# A lower bound from sets of anticommuting Pauli strings: one C–H σ bond and one C–N π bond of the molecule C=NSC

The molecule C₂H₅NS (SMILES C=NSC, with its heavy atoms numbered from the left). Bond lengths in Å: C1–N 1.26; C1–H6 1.08. We keep 4 electrons in 4 atom-centred combinations of RHF/6-31G orbitals, and freeze the other 36. They are 1 = p(C1), 2 = p(N), 3 = sp(C1→H6), 4 = s(H6). Only the Coulomb integrals (pp|qq) and the larger exchange integrals (pq|pq) are kept, and the mean field of the others is included in h.

H = Σ h_pq E_pq + ½ Σ (pq|rs) (E_pq E_rs − δ_qr E_ps), where E_pq = a†_p↑ a_q↑ + a†_p↓ a_q↓. It is defined by these rounded integrals, in units of 10 millihartree, with h_pq = h_qp and (pq|rs) = (qp|rs) = (rs|pq). Any others are zero.
h11 = −171, h22 = −146, h33 = −190, h44 = −146, h12 = −17, h34 = −42
(11|11) = 59, (11|22) = 35, (11|33) = 60, (11|44) = 37, (22|22) = 73, (22|33) = 34, (22|44) = 24, (33|33) = 81, (33|44) = 50, (44|44) = 81
(13|13) = 7

Proved bounds are rounded outwards, and the gaps between them come from the printed numbers. Means, estimates and other approximate numbers below are rounded one at a time, so a list of them can miss its exact total in the last digit, and one that shows as zero may just be small. The bounds and gains that are used to compare choices come from unrounded coefficients, so a proof with rounded ones can differ from them. Choices that are combined are tuned again together, so their gains do not simply add.

The aim is to bound the lowest energy E with two up and two down electrons from below, mainly by using which terms of H anticommute.

## Pauli strings

Give each spin orbital a qubit, and write a string as its 4 up qubits, a dot and its 4 down qubits. The Jordan–Wigner mapping turns an occupation into (1 − Z)/2, and a hop a†_p a_q + a†_q a_p into (XZ…ZX + YZ…ZY)/2, running from p to q. With fixed numbers of up and down electrons, exchanging X and Y in a half that has an even number of each, as all of ours do, leaves a string's mean unchanged, and so does exchanging the two halves, in a ground state that is even or odd under reversing all spins. So we may add up the coefficients of such equivalent strings, and later use whichever of them is convenient. Then E is the mean, in that ground state, of
−343 + 13 ZIII·IIII + 16.5 IZII·IIII + 9 IIZI·IIII − 5.5 IIIZ·IIII + 17.5 ZZII·IIII + 26.5 ZIZI·IIII + 18.5 ZIIZ·IIII + 14.75 ZIII·ZIII + 17.5 ZIII·IZII + 30 ZIII·IIZI + 18.5 ZIII·IIIZ + 17 IZZI·IIII + 12 IZIZ·IIII + 18.25 IZII·IZII + 17 IZII·IIZI + 12 IZII·IIIZ + 25 IIZZ·IIII + 20.25 IIZI·IIZI + 25 IIZI·IIIZ + 20.25 IIIZ·IIIZ − 34 XXII·IIII − 84 IIXX·IIII + 7 XZXI·XZXI

Each string P has P² = 1, so 1 ± P = (1 ± P)²/2 is a square. Bounding every string by itself gives E ≥ −343 − 479 = −822.

## A trial state

H is small enough to diagonalize numerically, so we use the ground state and its energy to choose a short trial state, allowing up to nine configurations and 36 determinants in all. For an upper bound, mix these configurations, where |↑↓20⟩ means a†_1↑ a†_2↓ a†_3↑ a†_3↓ acting on the vacuum, and so on:
φ1 = |↑↓↑↓⟩ − |↑↓↓↑⟩ − |↓↑↑↓⟩ + |↓↑↓↑⟩
φ2 = |↑↓20⟩ − |↓↑20⟩
φ3 = |↑↓02⟩ − |↓↑02⟩
φ4 = |02↑↓⟩ − |02↓↑⟩
φ5 = |0220⟩
φ6 = |0202⟩
φ7 = |20↑↓⟩ − |20↓↑⟩
φ8 = |2020⟩
φ9 = |2002⟩
The determinant |↑↓↑↓⟩ has the energy −171 − 146 − 190 − 146 + 35 + 60 + 37 + 34 + 24 + 50 − 7 = −420. By the Slater–Condon rules, the lower triangle of ⟨φi|H + 420|φj⟩ is
φ1: 14
φ2: −168, 40
φ3: −168, 0, 98
φ4: −68, 0, 0, 62
φ5: 0, −34, 0, −84, 38
φ6: 0, 0, −34, −84, 0, 86
φ7: −68, 0, 0, 0, 0, 0, 76
φ8: 0, −34, 0, 0, 0, 0, −84, 64
φ9: 0, 0, −34, 0, 0, 0, −84, 0, 74
Take ψ = 20 φ1 + 19 φ2 + 14 φ3 + 14 φ4 + 14 φ5 + 9 φ6 + 12 φ7 + 11 φ8 + 9 φ9. Then ⟨ψ|H + 420|ψ⟩ = −345836 and ⟨ψ|ψ⟩ = 3873, so E ≤ −420 − 345836/3873 ≤ −509.29.

## Using the numbers of electrons

A term c P wastes |c| + c ⟨P⟩, which we work out, like the later slacks and sums of squares, from unrounded means. In ψ, the strings with only Z waste about 300.4, because they can't all take their best signs at once, and the others waste 12.3. But the numbers of electrons are fixed, so
M↑ = ZIII·IIII + IZII·IIII + IIZI·IIII + IIIZ·IIII
is zero. So we can add ½ (M B + B M) for any B, which is the product M B without the pairs of strings that anticommute. Each string in B adds its coefficient to all its products with a single Z, so it can reduce several of them at once. We can also subtract a product (1 ± P)(1 ± P′) of commuting strings, which is a square, and wastes little if one factor nearly vanishes in ψ. We let B have a constant, each single Z and each hop with a nonzero (pq|rr), and allow every product in which P and P′ are single Z, or are ZZ that share a Z. We expect good multiples to cancel the strings whose signs are wrong for ψ, and to leave large ones with the right sign, as the next step will need those. To find the multiples, we don't use ψ, but look ahead, and tune them for a high bound together with sets of anticommuting strings of any size, with a small penalty on the products. We keep those multiples throughout, though others may suit single strings or pairs better. With multiples that were tuned numerically, together with anticommuting sets, adding
M↑ (−9 − 11.25 ZIII·IIII − 2 IZII·IIII − 15 IIZI·IIII − 9.75 IIIZ·IIII − 13.25 IIII·ZIII − 4 IIII·IZII − 16.75 IIII·IIZI − 8 IIII·IIIZ)
and subtracting
4(1 + ZIII·IIII)(1 + IZII·IIII) + 1.75(1 + IZII·IIII)(1 + IIII·IZII) + 3.75(1 − IIIZ·IIII)(1 − IIII·IIIZ) + 0.25(1 + ZZII·IIII)(1 + ZIII·IZII) + 0.25(1 + IIZZ·IIII)(1 + IIZI·IIIZ)
leaves the constant −391 and these strings.

| string | coefficient | mean in ψ |
| --- | --- | --- |
| IIIZ·IIII | −7 | 0.13 |
| ZIZI·IIII | 0.25 | −0.02 |
| ZIIZ·IIII | −2.5 | 0.02 |
| ZIII·ZIII | 1.5 | −0.40 |
| ZIII·IIIZ | −2.75 | 0.02 |
| IZIZ·IIII | 0.25 | −0.02 |
| IZII·IZII | 12.25 | −0.40 |
| IZII·IIZI | −3.75 | 0.02 |
| IIZI·IIZI | 3.5 | −0.18 |
| IIIZ·IIIZ | 8.25 | −0.18 |
| XXII·IIII | −34 | 0.91 |
| IIXX·IIII | −84 | 0.97 |
| XZXI·XZXI | 7 | 0.00 |

The products waste about 3.0. Now the strings with only Z waste about 33.3 and the others 12.3, and bounding each by itself gives E ≥ −391 − 167 = −558.

## Pairs of anticommuting strings

Two strings anticommute when the number of places at which they have different letters, neither of them I, is odd. If all the strings in A = Σ c P anticommute with each other, their cross terms cancel and A² = Σ c². So for any r ≥ √(Σ c²), r + A ≥ (r + A)²/2r ≥ 0, and the whole set costs r in place of Σ |c|. We take r to be that root, rounded up. A small term x that joins a large term z then adds only about x²/2z. So we expect a string whose mean is small to do best with a partner that is large and already has the right sign. A large string can be divided among several sets, and it is best divided in proportion to the sizes of its partners.

Searching numerically through the 20 inequivalent pairs for the best bound, and then dropping any that add little, gives these.

| set | r | slack in ψ |
| --- | --- | --- |
| 1.5 ZIII·ZIII − 3.7 XXII·IIII | 4 | 0.02 |
| 12.25 IZII·IZII − 30.3 XXII·IIII | 32.69 | 0.12 |
| −7 IIIZ·IIII − 16.9 IIXX·IIII | 18.3 | 1.00 |
| −2.5 ZIIZ·IIII − 6 IIXX·IIII | 6.5 | 0.62 |
| 3.5 IIZI·IIZI − 8.5 IIXX·IIII | 9.2 | 0.32 |
| 8.25 IIIZ·IIIZ − 20 IIXX·IIII | 21.64 | 0.74 |
| −2.75 ZIII·IIIZ − 6.6 IIII·IIXX | 7.15 | 0.68 |
| −3.75 IZII·IIZI − 9.1 IIII·IIXX | 9.85 | 0.93 |
| −16.9 IIXX·IIII + 7 YZYI·XZXI | 18.3 | 1.88 |

That leaves, outside any set,
0.25 ZIZI·IIII + 0.25 IZIZ·IIII
whose sizes add up to 0.5, with a slack of about 0.49 in ψ.
Hence E ≥ −391 − 4 − 32.69 − 18.3 − 6.5 − 9.2 − 21.64 − 7.15 − 9.85 − 18.3 − 0.5 = −519.13.

## Larger sets

The same square shows that the means of anticommuting strings obey the uncertainty relation Σ ⟨P⟩² ≤ 1. The bound above, with its best shares, would be reached if each string had the mean −c/r of its set, or ±1 outside any set. A larger set can help only if those means break the relation. Repeat the numerical search, with sets of any size. Its result includes three larger sets. The table has those, and for comparison three random sets, cut to their three largest strings. The last column is what each would add alone to the pairs' bound (computed, not proved).

| source | strings | means that reach the bound | their sum of squares | the same sum in ψ | gain |
| --- | --- | --- | --- | --- | --- |
| the search | IZII·IIZI, IIII·IIXX, XZXI·YZYI | 0.38, 0.92, −0.38 | 1.15 | 0.94 | 1.0 |
| the search | ZIII·IIIZ, IIII·IIXX, XZXI·YZYI | 0.38, 0.92, −0.38 | 1.15 | 0.94 | 0.8 |
| the search | ZIIZ·IIII, IIXX·IIII, YZYI·XZXI | 0.38, 0.92, −0.38 | 1.15 | 0.94 | 0.8 |
| random | ZIIZ·IIII, XXII·IIII, XZXI·XZXI | 0.38, 0.93, −0.38 | 1.15 | 0.83 | 0.3 |
| random | ZIII·IIIZ, XXII·IIII, XZXI·XZXI | 0.38, 0.93, −0.38 | 1.15 | 0.83 | 0.3 |
| random | IZII·IIZI, XXII·IIII, XZXI·XZXI | 0.38, 0.93, −0.38 | 1.15 | 0.83 | 0.3 |

In full, that search gives these sets.

| set | r | slack in ψ |
| --- | --- | --- |
| 1.5 ZIII·ZIII − 3.7 XXII·IIII | 4 | 0.02 |
| 12.25 IZII·IZII − 30.3 XXII·IIII | 32.69 | 0.12 |
| −7 IIIZ·IIII − 19.5 IIXX·IIII | 20.72 | 0.89 |
| 3.5 IIZI·IIZI − 9.8 IIXX·IIII | 10.41 | 0.26 |
| 8.25 IIIZ·IIIZ − 23 IIXX·IIII | 24.44 | 0.62 |
| −2.75 ZIII·IIIZ − 9.7 IIII·IIXX + 2.1 XZXI·YZYI | 10.3 | 0.82 |
| −3.75 IZII·IIZI − 13.2 IIII·IIXX + 3 XZXI·YZYI | 14.05 | 1.15 |
| −2.5 ZIIZ·IIII − 8.8 IIXX·IIII + 1.9 YZYI·XZXI | 9.35 | 0.75 |

That leaves, outside any set,
0.25 ZIZI·IIII + 0.25 IZIZ·IIII
whose sizes add up to 0.5, with a slack of about 0.49 in ψ.
Hence E ≥ −391 − 4 − 32.69 − 20.72 − 10.41 − 24.44 − 10.3 − 14.05 − 9.35 − 0.5 = −517.46.

## Result

So −517.46 ≤ E ≤ −509.29 is proved for this Hamiltonian. The window is 8.17 wide (about 82 millihartree). Diagonalizing in floating point gives E ≈ −509.50, which isn't part of the proof.

# The same method for one C–H σ bond and one C–N π bond of the molecule C=NSC with its C1–H6 bond stretched to 1.50 Å

The molecule C₂H₅NS (SMILES C=NSC, with its heavy atoms numbered from the left), with its C1–H6 bond stretched from 1.08 to 1.50 Å. Bond lengths in Å: C1–N 1.26. We keep 4 electrons in 4 atom-centred combinations of RHF/6-31G orbitals, and freeze the other 36. They are 1 = p(C1), 2 = p(N), 3 = sp(C1→H6), 4 = s(H6). Only the Coulomb integrals (pp|qq) and the larger exchange integrals (pq|pq) are kept, and the mean field of the others is included in h.

H = Σ h_pq E_pq + ½ Σ (pq|rs) (E_pq E_rs − δ_qr E_ps), where E_pq = a†_p↑ a_q↑ + a†_p↓ a_q↓. It is defined by these rounded integrals, in units of 10 millihartree, with h_pq = h_qp and (pq|rs) = (qp|rs) = (rs|pq). Any others are zero.
h11 = −161, h22 = −144, h33 = −175, h44 = −136, h12 = −17, h34 = −23
(11|11) = 60, (11|22) = 35, (11|33) = 57, (11|44) = 31, (22|22) = 73, (22|33) = 33, (22|44) = 22, (33|33) = 73, (33|44) = 40, (44|44) = 71
(13|13) = 6

The aim is to bound the lowest energy E with two up and two down electrons from below, mainly by using which terms of H anticommute.

## Pauli strings

Give each spin orbital a qubit, and write a string as its 4 up qubits, a dot and its 4 down qubits. With fixed numbers of up and down electrons, exchanging X and Y in a half that has an even number of each, as all of ours do, leaves a string's mean unchanged, and so does exchanging the two halves, in a ground state that is even or odd under reversing all spins. So we may add up the coefficients of such equivalent strings, and later use whichever of them is convenient. Then E is the mean, in that ground state, of
−331.75 + 11 ZIII·IIII + 17.5 IZII·IIII + 11.5 IIZI·IIII + 7.5 IIIZ·IIII + 17.5 ZZII·IIII + 25.5 ZIZI·IIII + 15.5 ZIIZ·IIII + 15 ZIII·ZIII + 17.5 ZIII·IZII + 28.5 ZIII·IIZI + 15.5 ZIII·IIIZ + 16.5 IZZI·IIII + 11 IZIZ·IIII + 18.25 IZII·IZII + 16.5 IZII·IIZI + 11 IZII·IIIZ + 20 IIZZ·IIII + 18.25 IIZI·IIZI + 20 IIZI·IIIZ + 17.75 IIIZ·IIIZ − 34 XXII·IIII − 46 IIXX·IIII + 6 XZXI·XZXI

Bounding every string by itself gives E ≥ −331.75 − 417.75 = −749.5.

## A trial state

H is small enough to diagonalize numerically, so we use the ground state and its energy to choose a short trial state, allowing up to nine configurations and 36 determinants in all. For an upper bound, mix these configurations, where |↑↓20⟩ means a†_1↑ a†_2↓ a†_3↑ a†_3↓ acting on the vacuum, and so on:
φ1 = |↑↓↑↓⟩ − |↑↓↓↑⟩ − |↓↑↑↓⟩ + |↓↑↓↑⟩
φ2 = |↑↓20⟩ − |↓↑20⟩
φ3 = |↑↓02⟩ − |↓↑02⟩
φ4 = |02↑↓⟩ − |02↓↑⟩
φ5 = |0220⟩
φ6 = |20↑↓⟩ − |20↓↑⟩
φ7 = |0202⟩
φ8 = |2020⟩
φ9 = |2002⟩
The determinant |↑↓↑↓⟩ has the energy −161 − 144 − 175 − 136 + 35 + 57 + 31 + 33 + 22 + 40 − 6 = −404. By the Slater–Condon rules, the lower triangle of ⟨φi|H + 404|φj⟩ is
φ1: 12
φ2: −92, 62
φ3: −92, 0, 78
φ4: −68, 0, 0, 56
φ5: 0, −34, 0, −46, 44
φ6: −68, 0, 0, 0, 0, 82
φ7: 0, 0, −34, −46, 0, 0, 76
φ8: 0, −34, 0, 0, 0, −46, 0, 81
φ9: 0, 0, −34, 0, 0, −46, 0, 0, 65
Take ψ = 20 φ1 + 15 φ2 + 13 φ3 + 15 φ4 + 12 φ5 + 11 φ6 + 9 φ7 + 8 φ8 + 8 φ9. Then ⟨ψ|H + 404|ψ⟩ = −178070 and ⟨ψ|ψ⟩ = 3433, so E ≤ −404 − 178070/3433 ≤ −455.87.

## Using the numbers of electrons

A term c P wastes |c| + c ⟨P⟩, which we work out, like the later slacks and sums of squares, from unrounded means. In ψ, the strings with only Z waste about 281.7, because they can't all take their best signs at once, and the others waste 11.9. But the numbers of electrons are fixed, so
M↑ = ZIII·IIII + IZII·IIII + IIZI·IIII + IIIZ·IIII
is zero. So we can add ½ (M B + B M) for any B, which is the product M B without the pairs of strings that anticommute. With multiples that were tuned numerically, together with anticommuting sets, adding
M↑ (−11 − 11.5 ZIII·IIII − 5.5 IZII·IIII − 14 IIZI·IIII − 5.5 IIIZ·IIII − 13 IIII·ZIII − 5.25 IIII·IZII − 15.5 IIII·IIZI − 5.75 IIII·IIIZ)
and subtracting
3.25(1 + IZII·IIII)(1 + IIII·IZII) + 1.75(1 − IIIZ·IIII)(1 − IIII·IIIZ) + 0.25(1 + ZZII·IIII)(1 + ZIII·ZIII) + 0.25(1 + ZZII·IIII)(1 + ZIII·IZII) + 0.25(1 − ZIIZ·IIII)(1 + ZIII·ZIII) + 0.5(1 − ZIIZ·IIII)(1 − ZIII·IIIZ) + 1.75(1 − IZZI·IIII)(1 + IZII·IZII) + 0.25(1 − IZZI·IIII)(1 − IZII·IIZI) + 0.25(1 + IIZZ·IIII)(1 + IIZI·IIZI) + 0.25(1 + IIZZ·IIII)(1 + IIZI·IIIZ)
leaves the constant −377 and these strings.

| string | coefficient | mean in ψ |
| --- | --- | --- |
| IIZI·IIII | 0.5 | −0.05 |
| ZIIZ·IIII | −0.75 | 0.02 |
| ZIII·ZIII | 1.5 | −0.39 |
| ZIII·IZII | −1.25 | 0.39 |
| ZIII·IIIZ | −2.5 | 0.02 |
| IZZI·IIII | −1 | 0.02 |
| IZII·IZII | 7.75 | −0.39 |
| IZII·IIZI | −2.25 | 0.02 |
| IIZI·IIZI | 2.25 | −0.34 |
| IIZI·IIIZ | −1.75 | 0.34 |
| IIIZ·IIIZ | 9.5 | −0.34 |
| XXII·IIII | −34 | 0.91 |
| IIXX·IIII | −46 | 0.94 |
| XZXI·XZXI | 6 | 0.00 |

The products waste about 4.0. Now the strings with only Z waste about 22.2 and the others 11.9, and bounding each by itself gives E ≥ −377 − 117 = −494.

## Pairs of anticommuting strings

Searching numerically through the 24 inequivalent pairs for the best bound, and then dropping any that add little, gives these.

| set | r | slack in ψ |
| --- | --- | --- |
| 1.5 ZIII·ZIII − 3.1 XXII·IIII | 3.45 | 0.04 |
| −1.25 ZIII·IZII − 2.6 XXII·IIII | 2.89 | 0.04 |
| 7.75 IZII·IZII − 15.9 XXII·IIII | 17.69 | 0.20 |
| −0.75 ZIIZ·IIII − 1.7 IIXX·IIII | 1.86 | 0.25 |
| −IZZI·IIII − 2.3 IIXX·IIII | 2.51 | 0.33 |
| 2.25 IIZI·IIZI − 5.2 IIXX·IIII | 5.67 | 0.04 |
| −1.75 IIZI·IIIZ − 4 IIXX·IIII | 4.37 | 0.03 |
| 9.5 IIIZ·IIIZ − 21.8 IIXX·IIII | 23.79 | 0.14 |
| −2.5 ZIII·IIIZ − 5.8 IIII·IIXX | 6.32 | 0.83 |
| −2.25 IZII·IIZI − 5.2 IIII·IIXX | 5.67 | 0.75 |
| −12.4 XXII·IIII + 6 XZXI·XZXI | 13.78 | 2.50 |

That leaves, outside any set,
0.5 IIZI·IIII
whose sizes add up to 0.5, with a slack of about 0.47 in ψ.
Hence E ≥ −377 − 3.45 − 2.89 − 17.69 − 1.86 − 2.51 − 5.67 − 4.37 − 23.79 − 6.32 − 5.67 − 13.78 − 0.5 = −465.5.

## Larger sets

Repeat the numerical search, with sets of any size. Its result includes six larger sets. The table has the three with the largest r, and for comparison four random sets, cut to their three largest strings. The last column is what each would add alone to the pairs' bound (computed, not proved).

| source | strings | means that reach the bound | their sum of squares | the same sum in ψ | gain |
| --- | --- | --- | --- | --- | --- |
| the search | ZIII·IIIZ, XXII·IIII, XZXI·XZXI | 0.40, 0.90, −0.44 | 1.16 | 0.83 | 0.7 |
| the search | IZII·IIZI, IIII·IIXX, XZXI·YZYI | 0.40, 0.92, −0.44 | 1.19 | 0.88 | 0.6 |
| the search | IIZI·IIIZ, IIXX·IIII, YZYI·XZXI | 0.40, 0.92, −0.44 | 1.19 | 0.99 | 0.5 |
| random | IIZI·IIII, IIXX·IIII, YZYI·XZXI | −1.00, 0.92, −0.44 | 2.03 | 0.88 | 0.5 |
| random | ZIIZ·IIII, XXII·IIII, XZXI·XZXI | 0.40, 0.90, −0.44 | 1.16 | 0.83 | 0.3 |
| random | ZIII·IZII, XXII·IIII, XZXI·XZXI | 0.44, 0.90, −0.44 | 1.19 | 0.98 | 0.5 |
| random | IZZI·IIII, XXII·IIII, XZXI·XZXI | 0.40, 0.90, −0.44 | 1.16 | 0.83 | 0.4 |

In full, that search gives these sets.

| set | r | slack in ψ |
| --- | --- | --- |
| 1.5 ZIII·ZIII − 3.7 XXII·IIII | 4 | 0.05 |
| 7.75 IZII·IZII − 19.3 XXII·IIII | 20.8 | 0.22 |
| 2.25 IIZI·IIZI − 5.6 IIXX·IIII | 6.04 | 0.03 |
| 9.5 IIIZ·IIIZ − 23.6 IIXX·IIII | 25.45 | 0.12 |
| −1.25 ZIII·IZII − 3.7 XXII·IIII + 0.8 XZXI·XZXI | 3.99 | 0.14 |
| −2.5 ZIII·IIIZ − 7.3 XXII·IIII + 1.6 XZXI·XZXI | 7.89 | 1.21 |
| −2.25 IZII·IIZI − 6.6 IIII·IIXX + 1.4 XZXI·YZYI | 7.12 | 0.88 |
| −0.75 ZIIZ·IIII − 2.2 IIXX·IIII + 0.5 YZYI·XZXI | 2.38 | 0.30 |
| −IZZI·IIII − 2.9 IIXX·IIII + 0.6 YZYI·XZXI | 3.13 | 0.39 |
| −1.75 IIZI·IIIZ − 5.1 IIXX·IIII + 1.1 YZYI·XZXI | 5.51 | 0.14 |

That leaves, outside any set,
0.5 IIZI·IIII
whose sizes add up to 0.5, with a slack of about 0.47 in ψ.
Hence E ≥ −377 − 4 − 20.8 − 6.04 − 25.45 − 3.99 − 7.89 − 7.12 − 2.38 − 3.13 − 5.51 − 0.5 = −463.81.

## Result

So −463.81 ≤ E ≤ −455.87 is proved for this Hamiltonian. The window is 7.94 wide (about 79 millihartree). Diagonalizing in floating point gives E ≈ −456.12, which isn't part of the proof.

# The same method for one C–H σ bond and one C–N π bond of the molecule C=NSC with its C1–H6 bond stretched to 2.65 Å

The molecule C₂H₅NS (SMILES C=NSC, with its heavy atoms numbered from the left), with its C1–H6 bond stretched from 1.08 to 2.65 Å. Bond lengths in Å: C1–N 1.26. We keep 4 electrons in 4 atom-centred combinations of RHF/6-31G orbitals, and freeze the other 36. They are 1 = p(C1), 2 = p(N), 3 = sp(C1→H6), 4 = s(H6). Only the Coulomb integrals (pp|qq) and the larger exchange integrals (pq|pq) are kept, and the mean field of the others is included in h.

H = Σ h_pq E_pq + ½ Σ (pq|rs) (E_pq E_rs − δ_qr E_ps), where E_pq = a†_p↑ a_q↑ + a†_p↓ a_q↓. It is defined by these rounded integrals, in units of 10 millihartree, with h_pq = h_qp and (pq|rs) = (qp|rs) = (rs|pq). Any others are zero.
h11 = −144, h22 = −144, h33 = −146, h44 = −106, h12 = −17, h34 = −8
(11|11) = 60, (11|22) = 35, (11|33) = 52, (11|44) = 21, (22|22) = 73, (22|33) = 34, (22|44) = 18, (33|33) = 59, (33|44) = 24, (44|44) = 56
(13|13) = 4

The aim is to bound the lowest energy E with two up and two down electrons from below, mainly by using which terms of H anticommute.

## Pauli strings

Give each spin orbital a qubit, and write a string as its 4 up qubits, a dot and its 4 down qubits. With fixed numbers of up and down electrons, exchanging X and Y in a half that has an even number of each, as all of ours do, leaves a string's mean unchanged, and so does exchanging the two halves, in a ground state that is even or odd under reversing all spins. So we may add up the coefficients of such equivalent strings, and later use whichever of them is convenient. Then E is the mean, in that ground state, of
−296 + 8 ZIII·IIII + 20.5 IZII·IIII + 8.5 IIZI·IIII + 15 IIIZ·IIII + 17.5 ZZII·IIII + 24 ZIZI·IIII + 10.5 ZIIZ·IIII + 15 ZIII·ZIII + 17.5 ZIII·IZII + 26 ZIII·IIZI + 10.5 ZIII·IIIZ + 17 IZZI·IIII + 9 IZIZ·IIII + 18.25 IZII·IZII + 17 IZII·IIZI + 9 IZII·IIIZ + 12 IIZZ·IIII + 14.75 IIZI·IIZI + 12 IIZI·IIIZ + 14 IIIZ·IIIZ − 34 XXII·IIII − 16 IIXX·IIII + 4 XZXI·XZXI

Bounding every string by itself gives E ≥ −296 − 350 = −646.

## A trial state

H is small enough to diagonalize numerically, so we use the ground state and its energy to choose a short trial state, allowing up to nine configurations and 36 determinants in all. For an upper bound, mix these configurations, where |02↑↓⟩ means a†_2↑ a†_2↓ a†_3↑ a†_4↓ acting on the vacuum, and so on:
φ1 = |↑↓↑↓⟩ − |↑↓↓↑⟩ − |↓↑↑↓⟩ + |↓↑↓↑⟩
φ2 = |02↑↓⟩ − |02↓↑⟩
φ3 = |20↑↓⟩ − |20↓↑⟩
φ4 = |↑↓02⟩ − |↓↑02⟩
φ5 = |↑↓20⟩ − |↓↑20⟩
φ6 = |0202⟩
φ7 = |0220⟩
φ8 = |2002⟩
φ9 = |2020⟩
The determinant |↑↓↑↓⟩ has the energy −144 − 144 − 146 − 106 + 35 + 52 + 21 + 34 + 18 + 24 − 4 = −360. By the Slater–Condon rules, the lower triangle of ⟨φi|H + 360|φj⟩ is
φ1: 8
φ2: −68, 42
φ3: −68, 0, 92
φ4: −32, 0, 0, 58
φ5: −32, 0, 0, 0, 84
φ6: 0, −16, 0, −34, 0, 61
φ7: 0, −16, 0, 0, −34, 0, 48
φ8: 0, 0, −16, −34, 0, 0, 0, 60
φ9: 0, 0, −16, 0, −34, 0, 0, 0, 99
Take ψ = 20 φ1 + 16 φ2 + 10 φ3 + 9 φ4 + 7 φ5 + 7 φ6 + 7 φ7 + 6 φ8 + 3 φ9. Then ⟨ψ|H + 360|ψ⟩ = −73606 and ⟨ψ|ψ⟩ = 2715, so E ≤ −360 − 73606/2715 ≤ −387.11.

## Using the numbers of electrons

A term c P wastes |c| + c ⟨P⟩, which we work out, like the later slacks and sums of squares, from unrounded means. In ψ, the strings with only Z waste about 246.9, because they can't all take their best signs at once, and the others waste 12.0. But the numbers of electrons are fixed, so
M↑ = ZIII·IIII + IZII·IIII + IIZI·IIII + IIIZ·IIII
is zero. So we can add ½ (M B + B M) for any B, which is the product M B without the pairs of strings that anticommute. With multiples that were tuned numerically, together with anticommuting sets, adding
M↑ (−9.25 − 11 ZIII·IIII − 6.5 IZII·IIII − 11 IIZI·IIII − IIIZ·IIII − 12.75 IIII·ZIII − 6.75 IIII·IZII − 11.25 IIII·IIZI − 0.75 IIII·IIIZ)
and subtracting
5.5(1 + IZII·IIII)(1 + IIII·IZII) + 0.5(1 − IIZI·IIII)(1 − IIII·IIZI) + 2.75(1 + IIIZ·IIII)(1 + IIII·IIIZ) + 2(1 + ZIZI·IIII)(1 + ZIII·IIZI) + 1.5(1 − ZIIZ·IIII)(1 − ZIII·IIIZ) + 0.5(1 − IZZI·IIII)(1 − IZII·IIZI) + 1.5(1 + IZIZ·IIII)(1 + IZII·IIIZ)
leaves the constant −339.75 and these strings.

| string | coefficient | mean in ψ |
| --- | --- | --- |
| ZIII·IIII | −1.25 | 0.13 |
| IZII·IIII | 0.25 | −0.13 |
| IIZI·IIII | 0.25 | 0.03 |
| IIIZ·IIII | 0.25 | −0.03 |
| ZIII·ZIII | 2.25 | −0.37 |
| ZIII·IZII | −2 | 0.37 |
| ZIII·IIIZ | −1.5 | 0.01 |
| IZII·IZII | 6 | −0.37 |
| IZII·IIZI | −0.5 | 0.01 |
| IIZI·IIZI | 0.5 | −0.70 |
| IIIZ·IIIZ | 7.5 | −0.70 |
| XXII·IIII | −34 | 0.90 |
| IIXX·IIII | −16 | 0.70 |
| XZXI·XZXI | 4 | 0.00 |

The products waste about 4.3. Now the strings with only Z waste about 12.6 and the others 12.0, and bounding each by itself gives E ≥ −339.75 − 76.25 = −416.

## Pairs of anticommuting strings

Searching numerically through the 20 inequivalent pairs for the best bound, and then dropping any that add little, gives these.

| set | r | slack in ψ |
| --- | --- | --- |
| −1.25 ZIII·IIII − 2.4 XXII·IIII | 2.71 | 0.37 |
| 2.25 ZIII·ZIII − 4.4 XXII·IIII | 4.95 | 0.14 |
| −2 ZIII·IZII − 3.9 XXII·IIII | 4.39 | 0.12 |
| −1.5 ZIII·IIIZ − 2.9 XXII·IIII | 3.27 | 0.63 |
| 6 IZII·IZII − 11.6 XXII·IIII | 13.06 | 0.35 |
| −0.5 IZII·IIZI − XXII·IIII | 1.12 | 0.21 |
| 0.25 IIIZ·IIII − 0.5 IIXX·IIII | 0.56 | 0.20 |
| 0.5 IIZI·IIZI − IIXX·IIII | 1.12 | 0.07 |
| 7.5 IIIZ·IIIZ − 14.5 IIXX·IIII | 16.33 | 0.87 |
| −7.8 XXII·IIII + 4 XZXI·XZXI | 8.77 | 1.72 |

That leaves, outside any set,
0.25 IZII·IIII + 0.25 IIZI·IIII
whose sizes add up to 0.5, with a slack of about 0.47 in ψ.
Hence E ≥ −339.75 − 2.71 − 4.95 − 4.39 − 3.27 − 13.06 − 1.12 − 0.56 − 1.12 − 16.33 − 8.77 − 0.5 = −396.53.

## Larger sets

Repeat the numerical search, with sets of any size. Its result includes four larger sets. The table has the three with the largest r, and for comparison four random sets, cut to their three largest strings. The last column is what each would add alone to the pairs' bound (computed, not proved).

| source | strings | means that reach the bound | their sum of squares | the same sum in ψ | gain |
| --- | --- | --- | --- | --- | --- |
| the search | ZIII·IZII, XXII·IIII, XZXI·XZXI | 0.46, 0.89, −0.46 | 1.21 | 0.95 | 0.7 |
| the search | ZIII·IIIZ, XXII·IIII, XZXI·XZXI | 0.46, 0.89, −0.46 | 1.21 | 0.82 | 0.5 |
| the search | ZIII·IIII, XXII·IIII, XZXI·XZXI | 0.46, 0.89, −0.46 | 1.21 | 0.84 | 0.5 |
| random | IIZI·IIII, IIXX·IIII, YZYI·XZXI | −1.00, 0.89, −0.46 | 2.00 | 0.49 | 0.2 |
| random | ZIII·IIIZ, IIII·IIXX, XZXI·YZYI | 0.46, 0.89, −0.46 | 1.21 | 0.49 | 0.2 |
| random | IZII·IIZI, XXII·IIII, XZXI·XZXI | 0.46, 0.89, −0.46 | 1.21 | 0.82 | 0.2 |
| random | IZII·IIZI, IIII·IIXX, XZXI·YZYI | 0.46, 0.89, −0.46 | 1.21 | 0.49 | 0.1 |

In full, that search gives these sets.

| set | r | slack in ψ |
| --- | --- | --- |
| 0.25 IZII·IIII − 0.6 XXII·IIII | 0.65 | 0.07 |
| 2.25 ZIII·ZIII − 5.1 XXII·IIII | 5.58 | 0.14 |
| 6 IZII·IZII − 13.5 XXII·IIII | 14.78 | 0.36 |
| 0.5 IIZI·IIZI − IIXX·IIII | 1.12 | 0.07 |
| 7.5 IIIZ·IIIZ − 15 IIXX·IIII | 16.78 | 0.97 |
| −1.25 ZIII·IIII − 3.5 XXII·IIII + XZXI·XZXI | 3.85 | 0.52 |
| −2 ZIII·IZII − 5.7 XXII·IIII + 1.5 XZXI·XZXI | 6.23 | 0.34 |
| −1.5 ZIII·IIIZ − 4.2 XXII·IIII + 1.1 XZXI·XZXI | 4.6 | 0.79 |
| −0.5 IZII·IIZI − 1.4 XXII·IIII + 0.4 XZXI·XZXI | 1.54 | 0.27 |

That leaves, outside any set,
0.25 IIZI·IIII + 0.25 IIIZ·IIII
whose sizes add up to 0.5, with a slack of about 0.50 in ψ.
Hence E ≥ −339.75 − 0.65 − 5.58 − 14.78 − 1.12 − 16.78 − 3.85 − 6.23 − 4.6 − 1.54 − 0.5 = −395.38.

## Result

So −395.38 ≤ E ≤ −387.11 is proved for this Hamiltonian. The window is 8.27 wide (about 83 millihartree). Diagonalizing in floating point gives E ≈ −387.37, which isn't part of the proof.